The first electron miniband of a GaAs/AlGaAs superlattice with eight layers in 29.5 nm

At zero in-plane momentum, an electron's envelope u(z) has H = −(d/dz) p (d/dz) + V, with p = (38.1/m) meV nm² for a relative mass m. These model layers repeat without end:

layer | material | d (nm) | V (meV) | m
1 | Al0.3Ga0.7As | 3 | 250 | 0.092
2 | GaAs | 5 | 0 | 0.067
3 | Al0.3Ga0.7As | 2 | 250 | 0.092
4 | GaAs | 4 | 0 | 0.067
5 | Al0.4Ga0.6As | 2 | 330 | 0.1
6 | GaAs | 6 | 0 | 0.067
7 | Al0.4Ga0.6As | 2.5 | 330 | 0.1
8 | GaAs | 5 | 0 | 0.067

Enclose miniband 1 for all Bloch vectors, in meV.

All bounds are rounded outwards (lower ones down, upper ones up). Widths, gaps and percentages come from the printed bounds.

A free (Neumann) cut lets u jump, so it can only lower the levels. A hard (Dirichlet) one forces u = 0, and can only raise them. Neither leaves any dependence on the Bloch vector. Cutting all eight interfaces leaves boxes with levels V + p(jπ/d)², from j = 0 if free and j = 1 if hard. Here p ≈ 414.1, 568.7, 414.1, 568.7, 381.0, 568.7, 381.0, 568.7 and pπ²/d² ≈ 454.1, 224.5, 1022, 350.8, 940.1, 155.9, 601.7, 224.5. Rounded outwards, the free levels start 0, 0 and the hard ones 156, 225.

Cutting through the middles of layers 1, 3, 5 and 7 leaves four wells.

between layers | lowest free levels ≥ | lowest hard levels ≤
1 and 3 | 58.7 | 98.0
3 and 5 | 74.1 | 142.7
5 and 7 | 54.9, 220.9 | 78.6, 320.1
7 and 1 | 67.1 | 93.9

Sorted, these put miniband 1 in [54.9, 78.6] and miniband 2 above 58.7, which doesn't separate them.

Each level is certified by a count. A layer's solution with end values u and w gives ⟨H − E⟩ = a(u² + w²) − 2buw, where q = √(|E − V|/p), a = pq cot qd and b = pq/sin qd (hyperbolic if E < V). Adding these forms gives an exact Schur complement, a cyclic matrix in which neighbouring interfaces couple by −b (the last by +b if u is antiperiodic). So the levels below E number Σ ⌊qd/π⌋, over layers with E > V, plus that matrix's negative pivots (Wittrick–Williams).

By Floquet theory the bottom of miniband 1 is the first periodic level. At E = 60.7, with p and q unrounded in the later columns:

layer | E − V | q | qd | a | b
1 | −189.3 | 0.6761 | 2.028 | 289.85 | 74.97
2 | 60.7 | 0.3267 | 1.634 | −11.68 | 186.16
3 | −189.3 | 0.6761 | 1.352 | 320.15 | 155.24
4 | 60.7 | 0.3267 | 1.307 | 50.21 | 192.45
5 | −269.3 | 0.8407 | 1.681 | 343.30 | 123.50
6 | 60.7 | 0.3267 | 1.960 | −76.26 | 200.83
7 | −269.3 | 0.8407 | 2.102 | 330.03 | 79.49
8 | 60.7 | 0.3267 | 1.634 | −11.68 | 186.16

From the interface before layer 1, the diagonal is 278.17, 278.17, 308.47, 370.36, 393.51, 267.04, 253.77, 318.35 and the corner entry −186.16. These rounded entries have pivots 278, 258, 174, 232, 234, 202, 53.9, 5.6, of the same signs as the exact ones, so the count is 0 + 0 = 0 and the bottom is above 60.7.

The top of miniband 1 is the first antiperiodic level. At E = 62.3:

layer | E − V | q | qd | a | b
1 | −187.7 | 0.6732 | 2.020 | 288.80 | 75.32
2 | 62.3 | 0.3310 | 1.655 | −15.88 | 188.89
3 | −187.7 | 0.6732 | 1.346 | 319.29 | 155.60
4 | 62.3 | 0.3310 | 1.324 | 47.42 | 194.10
5 | −267.7 | 0.8382 | 1.676 | 342.52 | 123.80
6 | 62.3 | 0.3310 | 1.986 | −82.96 | 205.70
7 | −267.7 | 0.8382 | 2.096 | 329.18 | 79.77
8 | 62.3 | 0.3310 | 1.655 | −15.88 | 188.89

From the interface before layer 1, the diagonal is 272.92, 272.92, 303.41, 366.71, 389.94, 259.56, 246.22, 313.30 and the corner entry 188.89. These rounded entries have pivots 273, 252, 162, 217, 216, 189, 22.1, −8.4, of the same signs as the exact ones, so the count is 0 + 1 = 1 and the top is below 62.3.

Bisecting on the same count gives the levels for each choice of cut:

cut at | bottom ≥ | top ≤ | excess over the last row's width | time
every interface | 0 | 156 | 1.1×10⁴% | –
every barrier | 54.9 | 78.6 | 1512% | 0.2 s
middle of layer 1 only | 60.75 | 62.25 | 2.0% | 0.1 s on average
middle of layer 2 only | 60.44 | 62.40 | 33% | –
middle of layer 3 only | 60.56 | 62.74 | 48% | –
middle of layer 4 only | 60.73 | 63.71 | 103% | –
middle of layer 5 only | 57.76 | 66.69 | 507% | –
middle of layer 6 only | 60.47 | 66.98 | 343% | –
middle of layer 7 only | 59.13 | 65.16 | 310% | –
middle of layer 8 only | 60.72 | 62.78 | 40% | –
no cut | 60.77 | 62.24 | – | 51 ms

The free cut in layer 5 loses about 3.0 at the bottom. Adding γu² just after it and subtracting γu² just before it changes nothing in the uncut crystal, but makes the bound 59.71 at γ = 60, 60.77 at γ = 120 and 36.29 at γ = 240 meV nm. These γ are chosen from the uncut crystal's edge state, as about half, once and twice its p(du/dz)/u ≈ 119 there.

With no cut, the bottom is also at most 60.78 and the top at least 62.23, so the width lies in [1.45, 1.47]. Miniband 2 starts in [67.05, 67.06], so the gap above lies in [4.81, 4.83].